The mixture A₅BC in a one-dimensional trap, with contact forces

Five bosons A of mass 6, one particle B of mass 1 and one particle C of mass 4 move in ℝ, each with p²/2m + ½mx² (ħ = ω = 1). A pair at distance r has V = −0.2δ(r) for AA, V = 0.4δ(r) for AB, V = −0.2δ(r) for AC and V = 0.4δ(r) for BC. E is the ground-state energy.

Bounds, including those on the pairs' levels, are rounded outwards (lower ones down, upper ones up). The gap and its percentage come from the printed numbers.

The total mass is 30 + 1 + 4 = 35. Post's identity makes H − 1/2 a sum of pair terms ½wp² + ½kr² + V, with k = mm′/35 and w = (m + m′)²/(35mm′). For gδ(r) the lowest level is η√(wk), where 2Γ(¾ − η/2)/Γ(¼ − η/2) = −γ and γ = g/(w³k)^¼.
pair | number | k | w | √(wk) | γ | η | level ≥
AA | 10 | 36/35 | 4/35 | 0.34286 | −1.01036 | −0.35466 | −0.1216
AB | 5 | 6/35 | 7/30 | 0.2000 | 1.852 | 1.0627 | 0.2125
AC | 5 | 24/35 | 5/42 | 0.2857 | −1.08444 | −0.4446 | −0.1271
BC | 1 | 4/35 | 5/28 | 0.1429 | 2.504 | 1.1438 | 0.1634
So E ≥ 0.5 − 10 × 0.1216 + 5 × 0.2125 − 5 × 0.1271 + 0.1634 = −0.1256.

The internal kinetic energy of A₅ can be reshared, since any normalized mix of pᵢ − P/N, pⱼ − P′/N′ and two species' relative momentum is conjugate to r, with P and P′ their total momenta. A share s from N bosons of total mass M gives like pairs w = 4s/M, and n unlike pairs √w = Σ√(s(N − 1)²/Mn) + √((M + M′)²/35MM′n). A gives 0.865 (was 6/7) to AA, 0.006 (was 1/35) to AB and 0.129 (was 4/35) to AC (30 ms to optimize).
pair | w, rounded down | √(wk) | γ | η | level ≥
AA | 0.865 × 2/15 ≥ 0.11533 | 0.3444 | −1.0035 | −0.3465 | −0.1194
AB | [√(0.006 × 8/75) + √(961/5250)]² ≥ 0.20533 | 0.18762 | 2.03798 | 1.08903 | 0.2043
AC | [√(0.129 × 8/75) + √(289/5250)]² ≥ 0.12385 | 0.2914 | −1.05274 | −0.4056 | −0.1182
BC | 5/28 ≥ 0.17857 | 0.1429 | 2.504 | 1.1438 | 0.1634
Now E ≥ 0.5 − 10 × 0.1194 + 5 × 0.2043 − 5 × 0.1182 + 0.1634 = −0.1001.

From above take exp(−½Σar²), with a = 2.2 for AA, 0.081 for AB, 1.5 for AC and 0.039 for BC. A pair has ⟨r²⟩ = (1/2)R and ⟨δ⟩ = 1/√(πR), where R is its resistance in a network of conductances a. Modes within A have stiffness 5 × 2.2 + 1 × 0.081 + 1 × 1.5 = 12.581. Energies are rounded up.
pair | R | (1/4)a(1/m + 1/m′) | (1/4)kR | ⟨V⟩ | all such pairs
AA | 2/12.581 ≈ 0.15897 | 0.1834 | 0.0409 | −0.2830 | −0.5870
AB | (4/5)/12.581 + 1/0.4438 ≈ 2.317 | 0.0237 | 0.0993 | 0.1483 | 1.3565
AC | (4/5)/12.581 + 1/7.536 ≈ 0.1963 | 0.1563 | 0.0337 | −0.2546 | −0.3230
BC | 1/0.42325 ≈ 2.363 | 0.0122 | 0.0676 | 0.1469 | 0.2267
With the centre of mass, E ≤ 1.1732.

So −0.1001 ≤ E ≤ 1.1732. The gap 1.2733 is 26% of the trial state's Σ|⟨V⟩| = 4.99, and resharing gained little. Gaussians of the unrounded widths overshoot the reshared levels by totals of 0.5867 for AA, 0.3273 for AB, 0.2752 for AC and 0.0700 for BC, leaving 0.0141 for the trial state's extra kinetic energy and rounding. Attraction wins, as E is below the free 3.5. Without the trap this state has internal energy −0.468 or less, so some of the atoms bind by themselves.

Changing only AB gives:
V for AB | A's share to AB | Post | reshared | upper
−0.4δ(r) | 0.09 | −2.837 | −2.735 | −0.990
0.2δ(r) | 0.004 | −0.316 | −0.280 | 0.778
0.8δ(r) | 0.012 | 0.048 | 0.060 | 1.852